The hyperfine ground state of a copper complex with 12 nuclei

A spin 1/2, S₁, has H = Σ A S₁·I (model values, MHz) with 1 × ¹⁴N (I = 1, A = 24), 8 × ¹⁴N (I = 1, A = 4), 2 × ³⁵Cl (I = 3/2, A = −5) and 1 × ⁶³Cu (I = 3/2, A = −60). Bound the lowest energy E₀.

Bounds are rounded outwards (lower ones down, upper ones up), term by term in the sums for δ. Errors come from the printed bounds.

E₀ is at least the sum of the minima of H's parts, and for spins a ≤ b a dot product lies between −a(b+1) and ab. Nucleus by nucleus, E₀ ≥ −24×(1/2)×(1 + 1) − 8×4×(1/2)×(1 + 1) − 2×5×(1/2)×(3/2) − 60×(1/2)×(3/2) = −108.5.

Call the groups' total spins S₂ to S₅. A star of bonds has no sign problem, so by Perron–Frobenius the ground state has each at its largest size, K = 1 for S₂, 8×1 = 8 for S₃, 2×3/2 = 3 for S₄ and 3/2 for S₅. Lieb–Mattis gives its total spin, S = |1 + 8 − 3 − 3/2 − 1/2| = 4. The collinear state gives E₀ ≤ −(1/2)×(24×1 + 4×8 + 5×3 + 60×3/2) = −80.5, and group by group E₀ ≥ −24×(1/2)×(1 + 1) − 4×(1/2)×(8 + 1) − 5×(1/2)×3 − 60×(1/2)×(3/2) = −94.5.

Slice the couplings into nested layers, each with one coupling to a sum of spins S(…):
  20 S₁·S₂ ≥ −20×(1/2)×(1 + 1) = −20
  4 S₁·S(2,3) ≥ −4×(1/2)×(9 + 1) = −20
  −5 S₁·S₄ ≥ −5×(1/2)×3 = −7.5
  −60 S₁·S₅ ≥ −60×(1/2)×(3/2) = −45
So E₀ ≥ −92.5.

The negative couplings give at least −52.5, and the positive ones can be treated better. For spin 1/2 and A > 0 the ground state has every group up and the central spin down, mixed with single flip-flops. Its energy is −ΣAK/2 − δ, where the secular equation reads δ = Σ A²K/(2ΣAK + 2δ − A). Here 2ΣAK = 112 and A²K = 24²×1 = 576, 4²×8 = 128. The right side falls with δ, so upper and lower bounds alternate, starting from half the largest A:
  δ ≤ 12 gives δ ≥ 576/112 + 128/132 ≥ 5.142 + 0.969 = 6.111
  δ ≥ 6.111 gives δ ≤ 576/100.222 + 128/120.222 ≤ 5.748 + 1.065 = 6.813
  δ ≤ 6.813 gives δ ≥ 576/101.626 + 128/121.626 ≥ 5.6678 + 1.0524 = 6.7202
  δ ≥ 6.7202 gives δ ≤ 576/101.4404 + 128/121.4404 ≤ 5.6783 + 1.0541 = 6.7324
So E₀ ≥ −52.5 − (112/4 + 6.7324) = −87.2324.

From above, couple spins of sizes a and b to c (a ⊗ b → c), step by step. In a coupled state Sᵢ acts as gᵢS(X) (projection theorem), with g = 1 at first. Joining X to Y adds the energy G times the product S(X)·S(Y), where G = Σ A gᵢgⱼ over the bonds between them:
  Align S(1,4,5) to 5: g = 1/10 for spin 1/2, 3/10 for spin 3/2 and 3/5 for spin 3, inner bonds −5×1.5 − 60×0.75 = −52.5.
  S(1,4,5) with S₂, 5 ⊗ 1 → 4: product (20 − 30 − 2)/2 = −6, G = 24×(1/10) = 2.4, energy −14.4; g scales by (30 − 6)/20 = 6/5 and −1/5.
  S(1,2,4,5) with S₃, 4 ⊗ 8 → 4: product (20 − 20 − 72)/2 = −36, G = 4×(3/25) = 0.48, energy −17.28.
So E₀ ≤ −52.5 − 14.4 − 17.28 = −84.18, with S = 4.

Diagonalizing 163 states certifies −85.523 ≤ E₀ ≤ −85.522 MHz. Measured from the upper end, and relative to the 5.022 that it gains below the collinear state, the errors are 458% for nuclei, 179% for groups, 139% for layers, 34% for δ and 27% for the coupled state. At total Sᶻ = 4, ⟨Sᶻ⟩ ≈ −0.375 for S₁, 0.749 for S₂, 7.181 for S₃, −2.395 for S₄ and −1.159 for S₅, which add up to it apart from rounding.